Bounds on the lowest ²B₂ and ⁴B₂ levels of Li₂He⁵⁺ (isosceles triangle with apex angle 150°, R = 1 bohr)

Three electrons move in the continuum around fixed nuclei: Li(1) and Li(2) are each a distance R from He, at an angle of 150°, where R = 1. In atomic units Ĥ = h₁ + h₂ + h₃ + 1/r₁₂ + 1/r₁₃ + 1/r₂₃, with h = −∇²/2 − 3/r_Li(1) − 2/r_He − 3/r_Li(2). Energies omit the nuclear repulsion, 2·6/1 + 9/1.9319 ≈ 16.659. The point group is C2v, with Li(1) at (0, 0.97, −0.06), He at (0, 0, 0.19) and Li(2) at (0, −0.97, −0.06). In each of the sectors ²B₂ (transforming like y) and ⁴B₂, the levels are E₀ ≤ E₁ ≤ …, with each multiplet counted once. Enclose E₀.

Bounds are rounded outwards (lower ones and ρ down, upper ones up). Percentage gaps come from the printed numbers.

The simplest bound unites the centres. With the hydrogen-like g_A = −∇²/2 − 8/r_A, h = (3/8)g_Li(1) + (1/4)g_He + (3/8)g_Li(2), so dropping the repulsion and filling each g's shells gives at least −72 for doublets (1s² 2s) and −48 for quartets (1s 2s 2p). The states of h below −1.44 are counted by the eigenvalues above 1 of its Birman–Schwinger kernel. Expanding that in 1950 Sturmians, with a bound on the rest, shows that eigenvalue number 32 is at most 0.976, so there are only 31: 13×a₁ + 8×b₂ + 7×b₁ + 3×a₂. Gaussian orbitals |i⟩ approximate those, and 5×a₁ + 2×b₁ + 3×b₂ + a₂ more allow for correlation. Bounds on their residuals prove h ≥ Σ eᵢ|i⟩⟨i| − 1.44(1 − P), where P projects on all 42. These are the main ones used below, with their radius about the centre of charge, their mean inverse distance from each kind of centre (which shows where they sit) and their e:

orbital | √⟨r²⟩ | ⟨1/r_Li(1)⟩ | ⟨1/r_He⟩ | e
1a₁ | 0.879 | 1.50 | 1.63 | −8.723
1b₂ | 1.06 | 1.84 | 1.04 | −7.981
2a₁ | 0.978 | 1.38 | 1.92 | −6.013
1b₁ | 1.23 | 0.80 | 1.01 | −4.509
3a₁ | 1.2 | 0.83 | 1.00 | −4.487
4a₁ | 1.7 | 0.68 | 0.78 | −3.613
2b₂ | 1.6 | 0.79 | 0.79 | −3.458
1a₂ | 1.6 | 0.78 | 0.74 | −3.410
5a₁ | 1.9 | 0.57 | 0.66 | −2.760

Without repulsion a configuration has its bare energy, the sum of its e. Bazley's projection restores part of the repulsion: by Cauchy–Schwarz, 1/r₁₂ is at least the operator that is (Q r₁₂ Q)⁻¹ on a set Q of orbital pairs and 0 elsewhere. One use of it is to split Ĥ into pairs, as half the sum of hᵢ + hⱼ + 2/rᵢⱼ. Each term is then above −15.421 (³B₂) as a triplet and −15.621 (¹A₁) as a singlet. That gives (3/4)(−15.421 − 15.621) ≥ −23.282 for doublets, which have on average 3/2 pairs of each kind, and (3/2)(−15.421) ≥ −23.132 for quartets, whose three pairs are all triplets. With the three projected repulsions kept together, a state with an electron outside P is only known to lie above the other two electrons' bound plus that electron's −1.44. That is a ceiling on the bounds, at −16.428 − 1.44 = −17.868 for doublets and −16.049 − 1.44 = −17.489 for quartets. With all pairs in Q, the sectors with the lowest bounds are:

sector | lowest configuration | bare | configurations | E₀ ≥
²B₂ | (1a₁)² 1b₂ | −8.723 − 8.723 − 7.981 = −25.427 | 6367 | −22.607
²A₁ | 1a₁ (1b₂)² | −8.723 − 7.981 − 7.981 = −24.685 | 6654 | −21.884
²B₁ | (1a₁)² 1b₁ | −8.723 − 8.723 − 4.509 = −21.955 | 5973 | −19.437
²A₂ | 1a₁ 1b₂ 1b₁ | −8.723 − 7.981 − 4.509 = −21.213 | 5688 | −19.013
⁴B₂ | 1a₁ 1b₂ 2a₁ | −8.723 − 7.981 − 6.013 = −22.717 | 2958 | −20.408
⁴A₂ | 1a₁ 1b₂ 1b₁ | −8.723 − 7.981 − 4.509 = −21.213 | 2762 | −19.106
⁴A₁ | 1a₁ 1b₂ 2b₂ | −8.723 − 7.981 − 3.458 = −20.162 | 2958 | −18.205
⁴B₁ | 1a₁ 1b₂ 1a₂ | −8.723 − 7.981 − 3.410 = −20.114 | 2802 | −18.173

The next bare energies in ²B₂ are 1a₁ 1b₂ 2a₁ at −22.717, 1a₁ 1b₂ 3a₁ at −21.191 and (1a₁)² 2b₂ at −20.904. The next bare energies in ⁴B₂ are 1a₁ 1b₂ 3a₁ at −21.191, 1a₁ 1b₂ 4a₁ at −20.317 and 1a₁ 1b₂ 5a₁ at −19.464. With Q limited to pairs of the lowest orbitals (38 s in all), the ceiling and the first two levels' bounds are:

orbitals | ²B₂ ceiling | E₀ ≥ | E₁ ≥ | ⁴B₂ ceiling | E₀ ≥ | E₁ ≥
2 | −17.943 | −22.880 | −22.114 | −17.540 | −22.114 | −20.588
3 | −17.921 | −22.789 | −20.558 | −17.510 | −20.582 | −20.558
4 | −17.918 | −22.785 | −20.558 | −17.510 | −20.582 | −20.558
6 | −17.902 | −22.757 | −20.159 | −17.506 | −20.574 | −19.210
9 | −17.900 | −22.729 | −20.127 | −17.500 | −20.538 | −19.152
13 | −17.898 | −22.720 | −20.059 | −17.499 | −20.505 | −19.139
31 | −17.891 | −22.698 | −20.020 | −17.496 | −20.482 | −19.107
36 | −17.878 | −22.662 | −19.991 | −17.494 | −20.467 | −19.090
42 | −17.868 | −22.607 | −19.876 | −17.489 | −20.408 | −19.061

For a normalized ψ of K symmetrized correlated Gaussians, λ = ⟨Ĥ⟩ is an upper bound and r = (Ĥ − λ)ψ is the residual. If λ < ρ ≤ E₁, then (Ĥ − E₀)(Ĥ − ρ) ≥ 0, which gives Temple's E₀ ≥ λ − ‖r‖²/(ρ − λ). Even with half its kinetic energy, h is certified to stay above −14.4. So with T the electrons' kinetic energy and any s > 0, Ĥ + c ≥ (T + s)/2 for c = 43.2 + s/2. Dividing the product by Ĥ + c discounts the residual's short wavelengths, and gives the weighted bound E₀ ≥ λ − μ(ρ + c)/(ρ − λ) for a certified μ ≥ 2⟨r|(T + s)⁻¹|r⟩. Both norms are rounded up far enough to cover the rounding of λ.

²B₂ has ρ = −19.876, s = 10 and c = 48.2:

K | λ | ‖r‖² | μ | Temple's bound | weighted bound | seconds
2 | −21.491 | 55.6 | 1.20 | −56.0 | −42.537 | 0.2
4 | −22.089 | 52.5 | 0.608 | −45.9 | −29.871 | 0.5
8 | −22.305 | 39.4 | 0.283 | −38.6 | −25.605 | 1.0
16 | −22.414 | 28.2 | 0.120 | −33.6 | −23.754 | 2.2
32 | −22.459 | 15.0 | 0.0337 | −28.27 | −22.829 | 6.0
64 | −22.4727 | 8.36 | 0.00881 | −25.70 | −22.5688 | 21
128 | −22.4759 | 3.99 | 0.00178 | −24.02 | −22.4953 | 74

In the last row ρ − λ = 2.5999, so the weighted bound subtracts 0.00178·28.324/2.5999 ≤ 0.0194.

⁴B₂ has ρ = −19.061, s = 10 and c = 48.2:

K | λ | ‖r‖² | μ | Temple's bound | weighted bound | seconds
2 | −19.810 | 57.1 | 0.728 | −96.1 | −48.133 | 0.2
4 | −20.131 | 39.9 | 0.296 | −57.5 | −28.192 | 0.4
8 | −20.263 | 31.6 | 0.143 | −46.6 | −23.730 | 0.9
16 | −20.324 | 20.3 | 0.0468 | −36.4 | −21.404 | 2.4
32 | −20.344 | 11.2 | 0.0146 | −29.08 | −20.676 | 6.2
64 | −20.3497 | 5.81 | 0.00331 | −24.86 | −20.4246 | 22
128 | −20.3510 | 2.46 | 0.000722 | −22.26 | −20.3674 | 81

In the last row ρ − λ = 1.2900, so the weighted bound subtracts 0.000722·29.139/1.2900 ≤ 0.0164.

Here are the lower bounds together. In brackets is each one's gap to the best upper bound, relative to the ionization energy (the ion's ground energy, from a separate trial function, less this level's upper bound: −16.385 + 22.475 = 6.090 for ²B₂) and the mean electron repulsion (2.299 for ⁴B₂).

method | ²B₂ | ⁴B₂
united centres | −72 (813%) | −48 (1203%)
bare | −25.427 (48%) | −22.717 (103%)
pairs | −23.282 (13%) | −23.132 (121%)
Bazley, 42 orbitals | −22.607 (2.2%) | −20.408 (2.5%)
Temple | −24.02 (25%) | −22.26 (83%)
weighted | −22.4953 (0.32%) | −20.3674 (0.71%)
E₀ ∈ | [−22.4953, −22.4759] | [−20.3674, −20.3510]

⁴B₂ − ²B₂ is in [2.1085, 2.1443], and the first row whose bound on ⁴B₂ proves that order is "Bazley, 42 orbitals". Adding at least 16.658 for the centres puts ²B₂ above −5.838, at least 5.884 above separated ground-state Li⁺ + Li²⁺ + He²⁺ (at most −(3 − 5/16)² − 9/2 ≤ −11.722, by a screened 1s² trial function). Adding at least 16.658 for the centres puts ⁴B₂ above −3.710, at least 7.290 above separated ground-state Li²⁺ + Li²⁺ + He⁺ (−9/2 − 9/2 − 2 = −11). The lowest doublet is ²B₂, as the same methods give ²A₁ ≥ −21.884, ²B₁ ≥ −19.437 and ²A₂ ≥ −19.013. The lowest quartet is ⁴B₂, as the same methods give ⁴A₂ ≥ −19.106, ⁴A₁ ≥ −18.205 and ⁴B₁ ≥ −18.173. The last trial functions have these means, which are not bounds (Σ runs over the electrons or their pairs, and equivalent centres are averaged):

state | kinetic energy | r₁₂ | Σ1/rᵢⱼ | Σ1/r_Li(1) | Σ1/r_He
²B₂ | 11.441 | 1.42 | 2.781 | 4.742 | 4.123
⁴B₂ | 14.055 | 1.53 | 2.299 | 4.635 | 4.449